Exactly solvable pieces for the spin-1/2 Heisenberg model on the J₁–J₂–J₃ honeycomb lattice, J = (−1, 3/4, 3/4)

Spins 1/2 sit on the infinite J₁–J₂–J₃ honeycomb lattice. Its 2D cell has two sites (A1, A2), and A2(−1,0) is A2 shifted by (−1,0) cells. Each cell's twelve bonds form three symmetry classes:
class 1, J₁ = −1: A1–A2, A1–A2(−1,0), A1–A2(0,−1) (first neighbours, making a connected net)
class 2, J₂ = 3/4: A1–A1(1,0), A1–A1(0,1), A1–A1(1,−1), A2–A2(1,0), A2–A2(0,1), A2–A2(1,−1) (second neighbours, making separate nets)
class 3, J₃ = 3/4: A1–A2(1,−1), A1–A2(−1,1), A1–A2(−1,−1) (third neighbours, making separate nets)
H = Σ J Sᵢ·Sⱼ counts each bond once, with ħ = 1. Bound the ground-state energy per site, e.

Decimal bounds are rounded outwards (lower ones down, upper ones up). Gaps and percentages come from the printed numbers.

Let cₖ be the mean of ⟨S·S⟩ over class k. The classes have 3/2, 3 and 3/2 bonds per site, so e = −(3/2)c₁ + (9/4)c₂ + (9/8)c₃. An operator inequality on a small piece, averaged over its symmetry copies, constrains c₁, c₂ and c₃ in any state. Minimizing e under such constraints gives a lower bound. A piece's sites are numbered as listed, and a sum of spins shares its letter with its quantum number.

Single bonds allow −3/4 ≤ c₁, c₂, c₃ ≤ 1/4, so e ≥ −93/32, with the optimum c = (1/4, −3/4, −3/4).

Stars.
(a) On the nine-arm star {A1, A1(1,0), A1(−1,0), A1(0,1), A1(0,−1), A1(1,−1), A1(−1,1), A2(1,−1), A2(−1,1), A2(−1,−1)}, K = S₂+…+S₁₀ and T = S₁+K give S₁·K = (1/2)T(T+1) − (1/2)K(K+1) − 3/8, with minimum −11/4 at (K, T) = (9/2, 4) (next −9/4 at (7/2, 3), then −7/4 at (5/2, 2)). Its bonds 1–2, 1–3, 1–4, 1–5, 1–6, 1–7 (class 2) and 1–8, 1–9, 1–10 (class 3) give 6c₂ + 3c₃ ≥ −11/4, which the last optimum's −27/4 violates.
By c₁ ≤ 1/4 and (a), e = (3/2)(−c₁) + (3/8)(6c₂ + 3c₃) ≥ −3/8 − 33/32 = −45/32, now at c = (1/4, −1/3, −1/4).

Simplices.
(b) On the triangle {A1, A2, A2(1,−1)}, T = S₁+S₂+S₃ gives S₁·S₂ + S₁·S₃ + S₂·S₃ = (1/2)T(T+1) − 9/8, with minimum −3/4 at T = 1/2 (next 3/4 at 3/2). Its bonds 1–2 (class 1), 2–3 (class 2) and 1–3 (class 3) give c₁ + c₂ + c₃ ≥ −3/4, which the last optimum's −1/3 satisfies.
They gain nothing, as c = (1/4, −1/4, −5/12) has the same energy and satisfies the earlier ones and all 7 inequalities kept for these pieces. The others aren't listed here.

Complete multipartite pieces gain nothing, as c = (1/4, −1/4, −5/12) still satisfies all 28 inequalities kept for these pieces, which aren't listed here.

Pieces with weighted inner bonds.
(c) On the tetrahedron {A1, A2, A2(−1,0), A2(0,−1)}, K = S₂+S₃+S₄ and T = S₁+K give −3S₁·K + S₂·S₃ + S₂·S₄ + S₃·S₄ = −(3/2)T(T+1) + 2K(K+1), with minimum −3/2 at (K, T) = (1/2, 1) and (3/2, 2) (next 3/2 at (1/2, 0), then 9/2 at (3/2, 1)). Its bonds 1–2, 1–3, 1–4 (class 1) and 2–3, 2–4, 3–4 (class 2), counted with their weights, give −9c₁ + 3c₂ ≥ −3/2, which the last optimum's −3 violates.
(d) On the 5-site piece {A1, A2(−1,1), A2(−1,−1), A1(1,0), A2(1,−1)}, K = S₄+S₅, L = S₂+S₃+K and T = S₁+L give 2S₁·L + S₄·S₅ = T(T+1) − L(L+1) + (1/2)K(K+1) − 3/2, with minimum −11/4 at (K, L, T) = (0, 1, 1/2) and (1, 2, 3/2) (next −7/4 at (1, 1, 1/2)). Its bonds 4–5 (class 1), 1–4 (class 2) and 1–2, 1–3, 1–5 (class 3), counted with their weights, give c₁ + 2c₂ + 6c₃ ≥ −11/4, which the last optimum's −11/4 just meets.
(e) On the three-triangle windmill {A1, A1(1,0), A1(0,1), A1(−1,0), A1(−1,1), A1(0,−1), A1(1,−1)}, K = S₂+S₃, L = S₄+S₅, M = S₆+S₇, N = K+L+M and T = S₁+N give 2S₁·N + S₆·S₇ + S₄·S₅ + S₂·S₃ = T(T+1) − N(N+1) + (1/2)M(M+1) + (1/2)L(L+1) + (1/2)K(K+1) − 3, with minimum −13/4 at (K, L, M, N, T) = (0, 0, 1, 1, 1/2), (0, 1, 1, 2, 3/2) and (1, 1, 1, 3, 5/2) (next −9/4), up to swapping like groups of sites. Its nine bonds of class 2, counted with their weights, give 15c₂ ≥ −13/4, which the last optimum's −15/4 violates.
By (c), (d) and (e), e = (3/16)(−9c₁ + 3c₂) + (3/16)(c₁ + 2c₂ + 6c₃) + (7/80)(15c₂) ≥ −9/32 − 33/64 − 91/320 = −173/160, now at c = (17/180, −13/60, −217/540).

Trial states give upper bounds.
Put the whole cell up, reversing with each step along the second axis. Then 1 of 3, 4 of 6 and 3 of 3 bonds are antiparallel, so c = (1/12, −1/12, −1/4) and e ≤ −19/32 = −0.59375.
On each antiparallel bond of class 2 or 3, with i up and j down, now apply exp(−2iθ SˣᵢSʸⱼ), and write s = sin θ, u = cos θ. These gates commute, and a partner of spin S shortens a site's mean spin by u^(2S). Summing 2S over a site's partners gives m = 7. With g = uᵐ⁻¹, a gated bond's ⟨S·S⟩ is multiplied by gᵢgⱼ + s(gᵢ + gⱼ), and any other's by u^(2S) for each partner that its ends don't share:
  c₁ = (1/6)u⁶ − (1/12)u¹⁴
  c₂ = (1/12)u¹⁰ − (1/6)u¹² − (1/3)su⁶
  c₃ = −(1/4)u¹² − (1/2)su⁶
At s = 0.19, c ≈ (0.0848, −0.1211, −0.2856) and e ≤ −0.7209.

Each row keeps the pieces above it, except in the last column. Gaps run from the exact fractions above to the −0.7209 of the gated state, relative to its magnitude.
pieces added | inequalities kept for these pieces (the strongest for each left side) | e ≥ | gap | e ≥ from these and single bonds
single bonds | 6 | −2.9063 | 303% | −2.9063
stars | 22 | −1.4063 | 95% | −1.4063
simplices | 7 | −1.4063 | 95% | −1.7813
complete multipartite pieces | 28 | −1.4063 | 95% | −1.7110
pieces with weighted inner bonds | 585 | −1.0813 | 50% | −1.0813
The last column also rests on:
  3c₂ ≥ −3/4, from equal weights on the triangle {A1, A1(1,0), A1(1,−1)}
  2c₁ + 5c₂ + c₃ ≥ −2, from equal weights on the square pyramid {A1(1,0), A1, A2, A1(0,1), A1(1,−1)}
  4c₂ + 4c₃ ≥ −3, from equal weights on the complete bipartite graph of 2 + 4 sites {A1, A2, A1(1,−1), A1(−1,1), A2(1,−1), A2(−1,1)}
  for simplices, e = (21/8)(−c₁) + (9/8)(c₁ + c₂ + c₃) + (3/8)(3c₂) ≥ −21/32 − 27/32 − 9/32 = −57/32
  for complete multipartite pieces, e = (33/16)(−c₁) + (9/32)(2c₁ + 5c₂ + c₃) + (27/128)(4c₂ + 4c₃) ≥ −33/64 − 9/16 − 81/128 = −219/128
Of the inequalities kept in all rows together, 634 aren't printed above, as no bound in the table needs them.

So −1.0813 ≤ e ≤ −0.7209. The gated state leaves slack 0.3735 in (c), 0.8790 in (d) and 1.4335 in (e). Multiplied by 3/16, 3/16 and 7/80, that is 19%, 46% and 35% of the gap of 0.3604. With e ≤ −0.7209, single bonds and the lettered inequalities force −0.120 ≤ c₁ ≤ 0.186; −0.217 ≤ c₂ ≤ 0.058; −0.509 ≤ c₃ ≤ −0.081.

Varying J₂ alone also uses:
  3c₃ ≥ −5/4, from equal weights on the three-arm star {A1, A2(1,−1), A2(−1,1), A2(−1,−1)}
  −2c₁ − 2c₂ + c₃ ≥ −3/4, from weights 1 (2–3) and −2 (1–2, 1–3) on the triangle {A1, A2, A1(1,−1)}
The bound is then a broken line:
J₂ | optimal c | e ≥
0 to 1/6 | (1/6, 0, −5/12) | −23/32
1/6 to 5/16 | (3/28, −5/28, −5/12) | −141/224 − (15/28)J₂
5/16 to 2 | (17/180, −13/60, −217/540) | −19/32 − (13/20)J₂